Exactly solvable pieces for the spin-1 Heisenberg model on the maple-leaf lattice, J = (1, 1, 1)

Spins 1 sit on the infinite maple-leaf lattice (3⁴.6). Its 2D cell has six sites (A1 to A6), and A4(0,−1) is A4 shifted by (0,−1) cells. Each cell's 15 bonds form three symmetry classes:
class 1, J₁ = 1: A1–A2, A1–A5, A2–A5, A3–A4, A3–A6, A4–A6 (making triangles)
class 2, J₂ = 1: A1–A4(0,−1), A2–A6, A3–A5(−1,0) (making dimers)
class 3, J₃ = 1: A1–A3(1,0), A1–A6(0,−1), A2–A3, A2–A4(0,−1), A4–A5(−1,0), A5–A6 (making hexagons)
H = Σ J Sᵢ·Sⱼ counts each bond once, with ħ = 1. Bound the ground-state energy per site, e.

Decimal bounds are rounded outwards (lower ones down, upper ones up). Gaps and percentages come from the printed numbers.

Let cₖ be the mean of ⟨S·S⟩ over class k. The classes have 1, 1/2 and 1 bonds per site, so e = c₁ + (1/2)c₂ + c₃. An operator inequality on a small piece, averaged over its symmetry copies, constrains c₁, c₂ and c₃ in any state. Minimizing e under such constraints gives a lower bound. A piece's sites are numbered as listed, and a sum of spins shares its letter with its quantum number.

Single bonds allow −2 ≤ c₁, c₂, c₃ ≤ 1, so e ≥ −5, with the optimum c = (−2, −2, −2).

Stars.
(a) On the five-arm star {A1, A2, A5, A3(1,0), A4(0,−1), A6(0,−1)}, K = S₂+…+S₆ and T = S₁+K give S₁·K = (1/2)T(T+1) − (1/2)K(K+1) − 1, with minimum −6 at (K, T) = (5, 4) (next −5 at (4, 3), then −4 at (3, 2)). Its bonds 1–2, 1–3 (class 1), 1–5 (class 2) and 1–4, 1–6 (class 3) give 2c₁ + c₂ + 2c₃ ≥ −6, which the last optimum's −10 violates.
By (a), e = (1/2)(2c₁ + c₂ + 2c₃) ≥ −3, now at c = (−1, −2, −1).

Simplices.
(b) On the triangle {A1, A5, A3(1,0)}, T = S₁+S₂+S₃ gives S₁·S₂ + S₁·S₃ + S₂·S₃ = (1/2)T(T+1) − 3, with minimum −3 at T = 0 (next −2 at 1, then 0 at 2). Its bonds 1–2 (class 1), 2–3 (class 2) and 1–3 (class 3) give c₁ + c₂ + c₃ ≥ −3, which the last optimum's −4 violates.
The new optimum also rests on a piece of an earlier kind.
(c) On the four-arm star {A1, A2, A5, A3(1,0), A6(0,−1)}, K = S₂+S₃+S₄+S₅ and T = S₁+K give S₁·K = (1/2)T(T+1) − (1/2)K(K+1) − 1, with minimum −5 at (K, T) = (4, 3) (next −4 at (3, 2), then −3 at (2, 1)). Its bonds 1–2, 1–3 (class 1) and 1–4, 1–5 (class 3) give 2c₁ + 2c₃ ≥ −5, which the last optimum's −4 satisfies.
By (c) and (b), e = (1/4)(2c₁ + 2c₃) + (1/2)(c₁ + c₂ + c₃) ≥ −5/4 − 3/2 = −11/4, now at c = (−1, −1/2, −3/2).

Complete multipartite pieces gain nothing, as c = (−1, −1/2, −3/2) still satisfies both inequalities kept for these pieces: 2c₁ + c₂ + c₃ ≥ −6, from equal weights on the square {A1, A2, A5, A4(0,−1)} (opposite corners first); and 2c₁ + 2c₃ ≥ −6, from equal weights on the square {A1, A4(1,0), A5, A3(1,0)} (opposite corners first).

Pieces with weighted inner bonds.
(d) On the 5-site piece {A1, A6(0,−1), A5, A2, A3(1,0)}, K = S₄+S₅, L = S₃+K, M = S₂+L and T = S₁+M give 2S₁·M + S₃·K = T(T+1) − M(M+1) + (1/2)L(L+1) − (1/2)K(K+1) − 3, with minimum −9 at (K, L, M, T) = (2, 1, 2, 1) and (2, 2, 3, 2) (next −8 at (2, 3, 4, 3)). Its bonds 1–3, 1–4, 3–4 (class 1), 3–5 (class 2) and 1–2, 1–5 (class 3), counted with their weights, give 5c₁ + c₂ + 4c₃ ≥ −9, which the last optimum's −23/2 violates.
(e) On the bow tie {A1, A5, A3(1,0), A4(0,−1), A6(0,−1)}, K = S₂+S₃, L = S₄+S₅, M = K+L and T = S₁+M give 2S₁·M + S₄·S₅ + S₂·S₃ = T(T+1) − M(M+1) + (1/2)L(L+1) + (1/2)K(K+1) − 6, with minimum −8 at (K, L, M, T) = (1, 1, 2, 1), (1, 2, 3, 2) and (2, 2, 4, 3) (next −7 at (0, 1, 1, 0) and (0, 2, 2, 1)), up to swapping like groups of sites. Its bonds 1–2, 4–5 (class 1), 1–4, 2–3 (class 2) and 1–3, 1–5 (class 3), counted with their weights, give 3c₁ + 3c₂ + 4c₃ ≥ −8, which the last optimum's −21/2 violates.
By (d) and (e), e = (1/8)(5c₁ + c₂ + 4c₃) + (1/8)(3c₁ + 3c₂ + 4c₃) ≥ −9/8 − 1 = −17/8, now at c = (−3/4, −1/4, −5/4).

Trial states give upper bounds.
Point the spins in a plane, with A1 at 0°, A2 at 120°, A3 at 270°, A4 at 150°, A5 at 240°, A6 at 30°, and turn them by 240° and 240° per cell along the two axes. Then c₁ = cos 120°, c₂ = cos 90° and c₃ = cos 150°, so e ≤ −1.3660.
Put A3 and A5 down and A1, A2, A4 and A6 up, reversing with each step along the second axis. Then 4 of 6, 1 of 3 and 6 of 6 bonds are antiparallel, so c = (−1/3, 1/3, −1) and e ≤ −7/6 < −1.1666.
On each antiparallel bond, with i up and j down, now apply exp(−2iθ SˣᵢSʸⱼ), and write s = sin θ, u = cos θ. These gates commute, and a partner of spin S shortens a site's mean spin by u^(2S). Summing 2S over a site's partners gives m = 8 (A1, A3, A4, A5) and 6 (A2, A6). With g = uᵐ⁻¹, a gated bond's ⟨S·S⟩ is multiplied by gᵢgⱼ + s(gᵢ + gⱼ), and any other's by u^(2S) for each partner that its ends don't share:
  c₁ = (1/3)u⁶ − (1/3)u¹² − (1/3)u¹⁴ − (1/3)su⁵ − su⁷
  c₂ = (1/3)u⁴ + (1/3)u⁸ − (1/3)u¹⁴ − (2/3)su⁷
  c₃ = −(2/3)u¹² − (1/3)u¹⁴ − (2/3)su⁵ − (4/3)su⁷
At s = 0.17, c ≈ (−0.45184, 0.23703, −1.14045) and e ≤ −1.4737.
Or isolate the braced square {A2, A5, A1, A6} and the bond {A3, A4}, repeated in every cell. Rotation-averaged ground states make all other bonds vanish. On {A2, A5, A1, A6}, K = S₃+S₄ and T = S₁+S₂+K give S₁·S₂ + S₁·K + S₂·K = (1/2)T(T+1) − (1/2)K(K+1) − 2, with minimum −5 at (K, T) = (2, 0). So e ≤ (−5 − 2)/6 = −7/6 < −1.1666.

Each row keeps the pieces above it, except in the last column. Gaps run from the exact fractions above to the −1.4737 of the gated state, relative to its magnitude.
pieces added | inequalities kept for these pieces (the strongest for each left side) | e ≥ | gap | e ≥ from these and single bonds
single bonds | 6 | −5.0000 | 239% | −5.0000
stars | 13 | −3.0000 | 104% | −3.0000
simplices | 2 | −2.7500 | 87% | −3.0000
complete multipartite pieces | 2 | −2.7500 | 87% | −4.0000
pieces with weighted inner bonds | 114 | −2.1250 | 44% | −2.1250
The last column also rests on:
  3c₁ ≥ −3, from equal weights on the triangle {A1, A2, A5}
  for simplices, e = (1/2)c₃ + (1/2)(c₁ + c₂ + c₃) + (1/6)(3c₁) ≥ −1 − 3/2 − 1/2 = −3
  for complete multipartite pieces, e = (1/2)c₃ + (1/2)(2c₁ + c₂ + c₃) ≥ −1 − 3 = −4
Of the inequalities kept in all rows together, 123 aren't printed above, as no bound in the table needs them.

So −2.1250 ≤ e ≤ −1.4737. The gated state leaves slack 2.4160 in (d) and 2.7938 in (e). Multiplied by 1/8 and 1/8, that is 46% and 54% of the gap of 0.6513.